Grand potential of free fermions on the medial bow-tie lattice with two types of bond at T = 1

The infinite medial bow-tie lattice has sites A to E in each cell (r₁,r₂). With a bare letter meaning cell 0, the bonds of type 1 are the translates of A–B, A–C, A–D(0,−1), A–E(0,−1), B–C, B–D, C–E and D–E; those of type 2 are the translates of B–C(−1,0) and D–E(−1,0). Spinless fermions hop with the one-particle matrix h, whose elements are −2 on type 1 and −1 on type 2, with site energies 0 on A and 2 on B, C, D, E measured from the chemical potential. With Boltzmann's constant 1, bound W = 4/5 − T ln 2 − Ω, where Ω is the grand potential per site.

Bounds are rounded outwards (lower ones down, upper ones up), and the gaps between them come from the printed numbers.

Over h's eigenvalues ε, Ω = ⟨ε⟩/2 − T⟨ln 2cosh(ε/2T)⟩. So W is the mean of g(x) = ln cosh((1/2)√x) over the spectrum of x = h². As a sum of T ln(1 + x/ν²) over Matsubara frequencies ν, g has derivatives of alternating sign. The largest absolute row sum of h is 9, so x ≤ 81.

Summing the squares in a row of hᵏ gives the diagonal of h²ᵏ.
At A, h²: 4×2² = 16; h⁴: 16² + 4×4² + 4×2² = 336; h⁶: 4×42² + 2×16² + 6×8² + 8×4² = 8080; h⁸: 336² + 4×124² + 4×90² + 4×32² + 8×24² + 4×16² + 8×4² = 216656.
At B, C, D and E, h²: 4×2² + 1² = 17; h⁴: 17² + 2×8² + 6×4² + 3×2² = 525; h⁶: 78² + 62² + 60² + 42² + 41² + 32² + 24² + 2×12² + 8×8² + 5×4² + 2² = 19457.

For k = 0, 1, …, the moments mₖ = ⟨xᵏ⟩ begin 1, 84/5, 2436/5, 85908/5, 3364356/5, 140236884/5, 1215535284, 270156885012/5. The means of (81 − x)xᵏ begin 321/5, 4368/5, 111408/5, 3594192/5, 132275952/5, 5281511184/5.

A Gauss, Radau or Lobatto rule replaces the spectrum by a few weighted nodes with the same moments up to order K, fixing none, one or both ends of x's range as nodes. The others are the roots of a polynomial that is orthogonal under the weight which vanishes at those ends. The rule integrates a Hermite interpolant of g, whose remainder has one sign, so rules with a node at 0 give lower bounds and the others upper bounds.
K = 1: Lobatto gives (107/135) g(0) + (28/135) g(81), so W ≥ 0.789.
   Gauss gives g(84/5), so W ≤ 1.373.
K = 2: Radau gives (61/145) g(0) + (84/145) g(29), so W ≥ 1.160.
   Radau gives 0.95263 g(1456/107) + 0.04737 g(81) ≈ 1.1203 + 0.1803, so W ≤ 1.301.
K = 3: Lobatto gives 0.3697 g(0) + 0.6172 g(2321/91) + 0.01306 g(81) ≈ 0 + 1.1347 + 0.0497, so W ≥ 1.184.
   Gauss, from the roots of 427x² − 18743x + 106848, gives 0.6692 g(6.734) + 0.3308 g(37.16) ≈ 0.453 + 0.780, so W ≤ 1.233.
K = 4: Radau, from the roots of 1113x² − 63658x + 707801, gives 0.25516 g(0) + 0.53928 g(15.11) + 0.20556 g(42.08) ≈ 0 + 0.6853 + 0.5246, so W ≥ 1.209.
   Radau, from the roots of 115851x² − 4632677x + 22831168, gives 0.6180 g(5.757) + 0.37846 g(34.231) + 0.003544 g(81) ≈ 0.3667 + 0.8459 + 0.0135, so W ≤ 1.227.
K = 5: Lobatto, from the roots of 356737x² − 19244750x + 197307197, gives 0.2380 g(0) + 0.524426 g(13.7646) + 0.236723 g(40.1820) + 0.0008579 g(81) ≈ 0 + 0.62200 + 0.58662 + 0.00327, so W ≥ 1.2118.
   Gauss, from the roots of 903001x³ − 62522114x² + 1051608209x − 2721245952, gives 0.4397 g(3.151) + 0.4133515 g(21.40068) + 0.146993 g(44.6862) ≈ 0.15431 + 0.67361 + 0.38960, so W ≤ 1.2176.

Gaps are relative to the last row's midpoint, W ≈ 1.22, and some odd K are skipped.
K | W ≥ | W ≤ | gap/W
6 | 1.2150 | 1.2170 | 0.16%
7 | 1.21525 | 1.21598 | 0.060%
8 | 1.21562 | 1.21590 | 0.023%
10 | 1.215712 | 1.215751 | 0.0032%
12 | 1.2157256 | 1.2157312 | 0.00046%
14 | 1.21572745 | 1.21572829 | 6.9×10⁻⁵%
These rules and 20 exact moments took 0.2 s. The high-temperature series begins 21/10 − 203/80 + 7159/1200 − 4766171/268800 ≈ −12.20, with growing terms. Over a range of T, K = 8 gives:
T | W ≥ | W ≤
4 | 0.490281 | 0.490282
2 | 0.842680 | 0.842682
1 | 1.21562 | 1.21590
1/2 | 1.4827 | 1.4884
1/4 | 1.631 | 1.652

Now reverse the hopping's sign on the A–C bonds.
At A, h²: 4×2² = 16; h⁴: 16² + 2×8² + 4×4² + 4×2² = 464; h⁶: 2×74² + 2×42² + 3×32² + 2×12² + 4×8² + 6×4² = 18192.
At B and C, h²: 4×2² + 1² = 17; h⁴: 17² + 12² + 3×8² + 5×4² + 3×2² = 717.
At D and E, h²: 4×2² + 1² = 17; h⁴: 17² + 2×8² + 6×4² + 3×2² = 525.
The moments become 1, 84/5, 2948/5, 26628, 6665732/5, 349243604/5, …, first differing at m₂. With the same K for both models, it takes K = 4 to prove that this raises Ω, by W ≤ 1.183 against the old bound, W ≥ 1.209.